Raising a 2-RDM bound without knowing the answer: 5 electrons in 6 orbitals of HOO···CH₃···AlH₂ with C 1.83 Å from O5 and 2.38 Å from Al

The reacting complex HOO···CH₃···AlH₂, with C 1.83 Å from O5 and 2.38 Å from Al, in a straight line. Its heavy atoms lie in the xy plane. Bond lengths in Å: C–H2 1.08. We keep 5 electrons in 6 atom-centred combinations of ROHF/6-31G* orbitals of the doublet, and freeze the other 36. They are 1 = p(C→O5), 2 = sp(O5→C), 3 = sp(C→H2), 4 = s(H2), 5 = sp(Al), 6 = pz(Al).

H = Σ h_pq E_pq + ½ Σ (pq|rs)(E_pq E_rs − δ_qr E_ps), where E_pq = a_p†a_q + b_p†b_q, and a and b annihilate up and down electrons. Our bounds are for this finite model, defined by these rounded integrals, with h_pq = h_qp, (pq|rs) = (qp|rs) = (rs|pq) and all others zero. Repulsion integrals under 2 were replaced by their mean field. All energies are in millihartree.
h11 = −2009, h22 = −1920, h33 = −2138, h44 = −1752, h55 = −1133, h66 = −883, h12 = −194, h13 = −73, h14 = −68, h15 = 104, h23 = −43, h24 = −10, h25 = 9, h34 = −444, h35 = −56, h45 = −23
(11|11) = 652, (11|22) = 362, (11|33) = 622, (11|44) = 385, (11|55) = 280, (11|66) = 195, (22|22) = 850, (22|33) = 303, (22|44) = 253, (22|55) = 161, (22|66) = 128, (33|33) = 801, (33|44) = 502, (33|55) = 286, (33|66) = 200, (44|44) = 829, (44|55) = 234, (44|66) = 179, (55|55) = 381, (55|66) = 298, (66|66) = 314
(12|12) = 10, (13|13) = 69, (14|14) = 4, (15|15) = 9, (34|34) = 15, (35|35) = 4, (56|56) = 35
(11|12) = 5, (11|13) = 27, (11|14) = −3, (11|15) = 27, (11|23) = 2, (11|24) = 2, (11|34) = −9, (11|35) = 4, (11|45) = −4, (22|12) = 11, (22|13) = 36, (22|14) = 5, (22|15) = 12, (22|23) = −8, (22|24) = 2, (22|25) = −14, (22|35) = 5, (22|45) = −2, (33|12) = −9, (33|13) = 15, (33|14) = −5, (33|15) = 24, (33|23) = −3, (33|24) = 2, (33|34) = 12, (33|35) = −9, (44|13) = 21, (44|14) = −9, (44|15) = 4, (44|24) = 4, (44|34) = 26, (44|45) = 8, (55|12) = −8, (55|13) = −26, (55|14) = −5, (55|15) = −14, (55|23) = 3, (55|35) = 4, (55|45) = −4, (66|12) = −4, (66|13) = −13, (66|14) = −3, (66|15) = −4, (66|23) = 2, (66|45) = −3
(12|13) = 10, (13|15) = 8, (13|23) = −4, (13|34) = 2, (13|35) = 4, (15|34) = −2, (15|35) = −2

We want a good lower bound on the energy E of the lowest doublet, and will compare with a trial state only at the end. The variational 2-RDM (two-electron reduced density matrix) lower bound, or bootstrap, is a semidefinite program. Its unknowns are the one- and two-body moments (expectation values), and it minimizes ⟨H⟩ under conditions that the true state meets. The moments that it finds, the minimizer, need not be those of any state. They can be taken real, and averaged over spin rotations and the changes of orbitals' signs that leave H unchanged. For an open shell, averaging over rotations makes the program smaller but the bound weaker. We start with the sum rules ⟨N⟩ = 5, ⟨E_pq N⟩ = 5⟨E_pq⟩ and ⟨S²⟩ = ¾, and with ⟨O†O⟩ ≥ 0 for every O that removes two electrons (the P condition), adds two (Q) or moves one (G). At each step we try further conditions, going on to larger ones, up to a limit, if none gains much. We shortlist them by their results, and from that list keep the cheapest that gains at least nine tenths as much as the best.

For orbital 1, say, α1 = a1†a1, β1 = b1†b1, α1′ = 1 − α1, n1 = E11, q1 = n1 − 1, S1 is its spin, and s1 projects on single occupation. Numbers are computed in floating point unless they are called proved. Proved bounds are rounded outwards. Unproved energies and gains can be off by 1 in their last digit, as we round them so that they add up. Working uses the printed numbers, an expectation value given without working uses the unrounded moments, and a 0 may be a small number rounded.

Step 1. P, Q and G give −6740.866. We show a few of the moments, rounded, in units of 10⁻⁴.
moment | meaning | minimizer
q2 | excess electrons in sp(O5→C) | 3563
q5 | excess electrons in sp(Al) | −2525
q4 | excess electrons in s(H2) | −1337
q3q4 | excess electrons in sp(C→H2) times excess electrons in s(H2) | −3980
q1q2 | excess electrons in p(C→O5) times excess electrons in sp(O5→C) | −2562
q1q5 | excess electrons in p(C→O5) times excess electrons in sp(Al) | −1509
S3·S4 | spin correlation of sp(C→H2) and s(H2) | −4198
S1·S2 | spin correlation of p(C→O5) and sp(O5→C) | −2568
S1·S5 | spin correlation of p(C→O5) and sp(Al) | −1738
E43 | an electron from sp(C→H2) to s(H2) | 9491
E21 | an electron from p(C→O5) to sp(O5→C) | 6848
E51E34 | electrons from p(C→O5) to sp(Al) and from s(H2) to sp(C→H2) | −5964

Erdahl's T1 condition is ⟨O†O + OO†⟩ ≥ 0 for any sum O of products of three annihilators. The three-body terms cancel. T2 is like T1, but for products of a creator followed by two annihilators. The negative eigenvalues of the whole T1 matrix, over spin orbitals, add up to −1383 in those units, with most weight on products of the orbitals 125 (15%), 234 (7%), 124 (7%) and 345 (7%). Those of T2 add up to −5888, led by 1†12 (5%), 2†12 (4%), 1†15 (4%) and 2†15 (3%).

To find the numbered tests, we scan thousands of simple inequalities at the minimizer, and pick a few that it breaks, favouring short ones with a large estimated gain.

(1) This tests the amplitude for moving an electron from s(H2) to sp(Al) with the T2 operators u = a2†a3a4, v = a2†a3a5 and w = a5†a3a4, writing (u,v) for ⟨u†v + vu†⟩.
(u,u) = ⟨α2′α3α4 + α2α3′α4′⟩ = ⟨¼ − ¼ q2q3 − ¼ q2q4 + ¼ q3q4 − ⅓ S2·S3 − ⅓ S2·S4 + ⅓ S3·S4⟩ = 2500 − ¼(674) − ¼(−692) + ¼(−3980) − ⅓(−82) − ⅓(161) + ⅓(−4198) ≈ 84
(v,v) = ⟨α2′α3α5 + α2α3′α5′⟩ = ⟨¼ − ¼ q2q3 − ¼ q2q5 + ¼ q3q5 − ⅓ S2·S3 − ⅓ S2·S5 + ⅓ S3·S5⟩ = 2500 − ¼(674) − ¼(−1383) + ¼(−244) − ⅓(−82) − ⅓(949) + ⅓(−254) ≈ 2243
(w,w) = ⟨α3α4α5′ + α3′α4′α5⟩ = ⟨¼ + ¼ q3q4 − ¼ q3q5 − ¼ q4q5 + ⅓ S3·S4 − ⅓ S3·S5 − ⅓ S4·S5⟩ = 2500 + ¼(−3980) − ¼(−244) − ¼(83) + ⅓(−4198) − ⅓(−254) − ⅓(109) ≈ 194
(u,v) = ⟨−a5†a4α2 + a5†a4α3⟩ = ⟨−⅙ E54q2 + ⅙ E54q3 + ⅙ E24E52 − ⅙ E34E53⟩ = −⅙(143) + ⅙(−880) + ⅙(33) − ⅙(1702) ≈ −449
(u,w) = ⟨a5†a2 − a5†a2α3 − a5†a2α4⟩ = ⟨⅙ E52 − ⅙ E52q3 − ⅙ E52q4 + ⅙ E32E53 + ⅙ E42E54⟩ = ⅙(98) − ⅙(−193) − ⅙(84) + ⅙(−43) + ⅙(−43) ≈ 20.2
(v,w) = 0
For O = 10u + 2v − w, (O,O) = 100(84) + 4(2243) + 194 + 40(−449) − 20(20.2) − 4(0) = −798, which is impossible.

(2) While pz(Al) holds one electron, the other orbitals have spin 0 or 1, to make ½ in all. Then S6·S = ½(S² + S6² − (S − S6)²) is ¾ or −¼. So S6·S ≤ ¾ s6.
⟨S6·S⟩ = ⟨¾ s6 + S1·S6 + S2·S6 + S3·S6 + S4·S6 + S5·S6⟩ = ¾(83) + 17 + 16 + 7 + 9 + 2 ≈ 113
⟨¾ s6 − S6·S⟩ = ¾(83) − 113 ≈ −51, which is impossible.

(3) This tests the amplitude for moving an electron from s(H2) to sp(Al) with the T1 operators u = a1a2a5, v = a1a2a4 and w = a2a3a4.
(u,u) = ⟨α1α2α5 + α1′α2′α5′⟩ = ⟨¼ + ¼ q1q2 + ¼ q1q5 + ¼ q2q5 + ⅓ S1·S2 + ⅓ S1·S5 + ⅓ S2·S5⟩ = 17
(v,v) = ⟨α1α2α4 + α1′α2′α4′⟩ = ⟨¼ + ¼ q1q2 + ¼ q1q4 + ¼ q2q4 + ⅓ S1·S2 + ⅓ S1·S4 + ⅓ S2·S4⟩ = 903
(w,w) = ⟨α2α3α4 + α2′α3′α4′⟩ = ⟨¼ + ¼ q2q3 + ¼ q2q4 + ¼ q3q4 + ⅓ S2·S3 + ⅓ S2·S4 + ⅓ S3·S4⟩ = 127
(u,v) = ⟨−a5†a4 + a5†a4α1 + a5†a4α2⟩ = ⟨−⅙ E54 + ⅙ E54q1 + ⅙ E54q2 − ⅙ E14E51 − ⅙ E24E52⟩ = 230
(u,w) = ⟨−a1†a5†a4a3⟩ = ⟨−⅙ E13E54 + ⅙ E53E14⟩ = 58
(v,w) = ⟨a3†a1 − a3†a1α2 − a3†a1α4⟩ = ⟨⅙ E31 − ⅙ E31q2 − ⅙ E31q4 + ⅙ E21E32 + ⅙ E41E34⟩ = 311
For O = 3u − v + w, (O,O) = 9(17) + 903 + 127 − 6(230) + 6(58) − 2(311) = −471, which is impossible.

T2′ extends T2 by letting each of its two squares add its own single annihilators, on any of the same orbitals, to O. Braces limit O to some orbitals. Three sets in braces give the orbitals for each of O's three factors. We can ask that a few orbitals have a positive reduced density matrix, with only the electron numbers and spins that the other orbitals can complete. Its higher moments are new unknowns, shared with any other condition on those orbitals.
A condition's cost is its number of Lagrange multipliers: one for an equation or inequality, and r(r + 1)/2 for each spin block with r rows, which makes 2034 for P, Q and G. Its least eigenvalue is that of its matrix at the current minimizer, in the moments' units, with a row for each distinct product of operators. Its gain is the rise in the bound when we add it and solve again. A density matrix has a row for each allowed state. Higher moments are chosen to make the least eigenvalue as large as possible, even where kept conditions share them.
To search for good orbitals for a type of condition, we estimate the gains of many choices, solve with up to three of the most promising, and list the best. Other candidates may just take the orbitals of a numbered test. In all we solve with 13 conditions, and list 9.
condition | cost | least eigenvalue | gain
(1) alone | 1 | – | 0.058
(3) alone | 1 | – | 0.978
(2) alone | 1 | – | 0.222
(2) for every choice of orbitals | 6 | – | 0.222
(3) with any coefficients | 6 | −43 | 0.996
T2 on {2,5}†{3}{4,5} | 46 | −21 | 0.206
T2′ on {1,2} | 81 | 85 | 0.000
density matrices of {1,2,5} and {3,4,5} | 208 | −6.0 | 2.470
T1 on {1,2}{1,3}{2,4,5} | 218 | −56 | 3.287
We keep T1 on {1,2}{1,3}{2,4,5}, and the bound rises to −6737.579.

Step 2. From here on we mostly pick moments that have changed a lot, or that a test below depends on.
moment | meaning | last minimizer | minimizer
q2 | excess electrons in sp(O5→C) | 3563 | 3628
q2n6 | excess electrons in sp(O5→C) times electrons in pz(Al) | −23 | −47
S1·S5 | spin correlation of p(C→O5) and sp(Al) | −1738 | −1637
S2·S3 | spin correlation of sp(O5→C) and sp(C→H2) | −82 | −110
E43 | an electron from sp(C→H2) to s(H2) | 9491 | 9512

The negative eigenvalues of T1 add up to −675, led by 345 (10%), 226 (7%), 234 (6%) and 155 (6%). Those of T2 add up to −3131, led by 2†12 (3%), 5†12 (3%), 5†34 (3%) and 1†12 (3%).

(4) This tests the amplitude for moving an electron from p(C→O5) to sp(O5→C) with the T1 operators u = a2b2a6, v = a1b2a6 and w = b1a2a6.
(u,u) = ⟨α2β2α6 + α2′β2′α6′⟩ = ⟨½ − ½ q2 − ½ s2 + ½ q2n6⟩ = 203
(v,v) = ⟨α1β2α6 + α1′β2′α6′⟩ = ⟨¼ − ¼ q1 − ¼ q2 + ¼ q1q2 + ¼ q1n6 + ¼ q2n6 − ⅓ S1·S2 + ⅓ S1·S6 − ⅓ S2·S6⟩ = 2026
(w,w) = ⟨β1α2α6 + β1′α2′α6′⟩ = ⟨¼ − ¼ q1 − ¼ q2 + ¼ q1q2 + ¼ q1n6 + ¼ q2n6 − ⅓ S1·S2 − ⅓ S1·S6 + ⅓ S2·S6⟩ = 2022
(u,v) = ⟨−a2†a1 + a2†a1β2 + a2†a1α6⟩ = ⟨−½ E21 + ½ E21n2 + ⅙ E21n6 − ⅙ E61E26⟩ = −645
(u,w) = ⟨b2†b1 − b2†b1α2 − b2†b1α6⟩ = ⟨½ E21 − ½ E21n2 − ⅓ E21n6 − ⅙ E61E26⟩ = 644
(v,w) = ⟨−a1†b2†b1a2⟩ = ⟨⅔ S1·S2⟩ = −1689
For O = 6u + v − w, (O,O) = 36(203) + 2026 + 2022 + 12(−645) − 12(644) − 2(−1689) = −734, which is impossible.

Doublet or quartet limits O to that spin.
We solve with 21 conditions, and list 11.
condition | cost | least eigenvalue | gain
(4) alone | 1 | – | 0.167
T1 on {1,2,6} | 37 | −21 | 0.189
density matrices of {1,2,5} and {3,4,5} | 208 | −3.0 | 0.781
quartet T2 on {1,2,4,5} | 300 | −44 | 0.701
density matrices of {1,2,5}, {1,2,6} and {3,4,5} | 312 | −3.0 | 0.901
T2′ on {1,2,3,5}†{1}{1,2,5} | 442 | −19 | 0.178
T1 on {1,3}{2,4,5}{1,3,4,5} | 451 | −39 | 1.360
T1 on {1,2,4}{1,2,3,5}{2,3,4,5} | 796 | −40 | 2.518
T1 on {1,2,3,4,5} | 875 | −43 | 2.636
T2 on {1,2,5}†{1,2,5}{1,4,5} | 1074 | −47 | 0.606
T2′ on {1,2,5}†{1,5}{1,2,4,5} | 1110 | −42 | 0.728
We keep T1 on {1,2,4}{1,2,3,5}{2,3,4,5}, and the bound rises to −6735.061.

Step 3.
moment | meaning | last minimizer | minimizer
S1·S3 | spin correlation of p(C→O5) and sp(C→H2) | 199 | 170
S3·S5 | spin correlation of sp(C→H2) and sp(Al) | −269 | −234
S4·S5 | spin correlation of s(H2) and sp(Al) | 135 | 81
E43 | an electron from sp(C→H2) to s(H2) | 9512 | 9538
E51 | an electron from p(C→O5) to sp(Al) | −5751 | −5765

The negative eigenvalues of T1 add up to −80, led by 226 (27%), 355 (9%), 155 (8%) and 345 (7%). Those of T2 add up to −767, led by 4†34 (4%), 5†12 (3%), 1†12 (3%) and 3†34 (3%).

We solve with 7 conditions, and list 6.
condition | cost | least eigenvalue | gain
T1 on {2,6}{1,2,5}{3,5,6} | 396 | −11 | 0.093
density matrices of {1,3,6}, {1,4,6}, {2,3,6} and {3,4,6} | 416 | −0.67 | 0.034
quartet T2 on {1,2,3,4,5} | 1275 | −14 | 0.467
density matrices of {1,2,3,5} and {1,2,4,5} | 1692 | −0.54 | 1.041
all of T1 | 2695 | −14 | 0.267
quartet T2 on {1,2,3,4,5}†{1,3,4,5,6}{2,3,4,5,6} | 2850 | −14 | 0.472
We keep the density matrices of {1,2,3,5} and {1,2,4,5}, and the bound rises to −6734.020.

Step 4.
moment | meaning | last minimizer | minimizer
n6 | electrons in pz(Al) | 44 | 9
S1·S3 | spin correlation of p(C→O5) and sp(C→H2) | 170 | 145
S1·S4 | spin correlation of p(C→O5) and s(H2) | −228 | −196
E43 | an electron from sp(C→H2) to s(H2) | 9538 | 9549
E51 | an electron from p(C→O5) to sp(Al) | −5765 | −5768

The negative eigenvalues of T1 add up to −20, led by 334 (20%), 345 (19%), 226 (10%) and 335 (9%). Those of T2 add up to −221, led by 4†34 (12%), 3†34 (9%), 1†34 (5%) and 6†34 (4%).

We solve with 9 conditions, and list 6.
condition | cost | least eigenvalue | gain
all of T1 | 2695 | −6.3 | 0.092
quartet T2 on {1,2,3,4,5}†{1,3,4,5,6}{2,3,4,5,6} | 2850 | −5.3 | 0.173
T2′ on {1,2,3,4} | 2928 | −8.0 | 0.222
T2 on {1,2,3,4,5}†{1,3,4}{1,3,4,5} | 3315 | −6.6 | 0.065
T2′ on {1,2,3,4,5} | 10455 | −20 | 0.482
T2 on {1,2,3,4,5}†{1,2,3,4,5,6}{1,2,3,4,5,6} | 19140 | −11 | 0.254
We keep T2′ on {1,2,3,4,5}, and the bound rises to −6733.538.

We stop here, as the conditions' gains have become small next to their total so far.

How much is still missing? The bound has risen by 7.328, while the sum of T2's negative eigenvalues, in units of 10⁻⁴, has gone from −5888 to −1. But that sum can't see what T2 itself misses, so a small one doesn't mean a small gap. To know, we need an upper bound.
A configuration lists the number of electrons in each orbital. The upper bound comes from a trial state, here the lowest doublet eigenvector, at −6733.488. Its main configurations, with their weights rounded down, are 111110 23.5%, 021110 13.5%, 112010 10.7%, 211100 8.0%, 121100 7.6%, 022010 7.6%. So the gap was 7.378 and is now 0.050, with 99% of it closed.

These four additions cost 13161. Leaving out each addition in turn would lose 0.000, 0.001, 0.058 and 0.482. So T1 on {1,2}{1,3}{2,4,5} could now be dropped. For comparison, P, Q and G would leave 1.306 with all of T1 at a cost of 2695, or 0.103 with all of T2′ at a cost of 30201.

For the member of the multiplet with Sz = S, which S₊ annihilates, instead of the average over rotations, P, Q and G alone would cost 5772 and leave an energy gap of 2.150.

For the conditions that we kept, the Lagrange multipliers write H as a constant plus terms with nonnegative expectation values (a sum-of-squares certificate, too long to print). Rounding them and the trial state, checking in exact arithmetic and rounding the result outwards proves −6733.539 ≤ E ≤ −6733.487.
Evaluating the certificate in the trial state shows where the remaining gap is, rounded so as to add up: 0.002 in P, 0.016 in G, 0.002 in T1 on {1,2,4}{1,2,3,5}{2,3,4,5}, 0.005 in the density matrices of {1,2,3,5} and {1,2,4,5} and 0.025 in T2′ on {1,2,3,4,5}. The other conditions have under 0.001 each.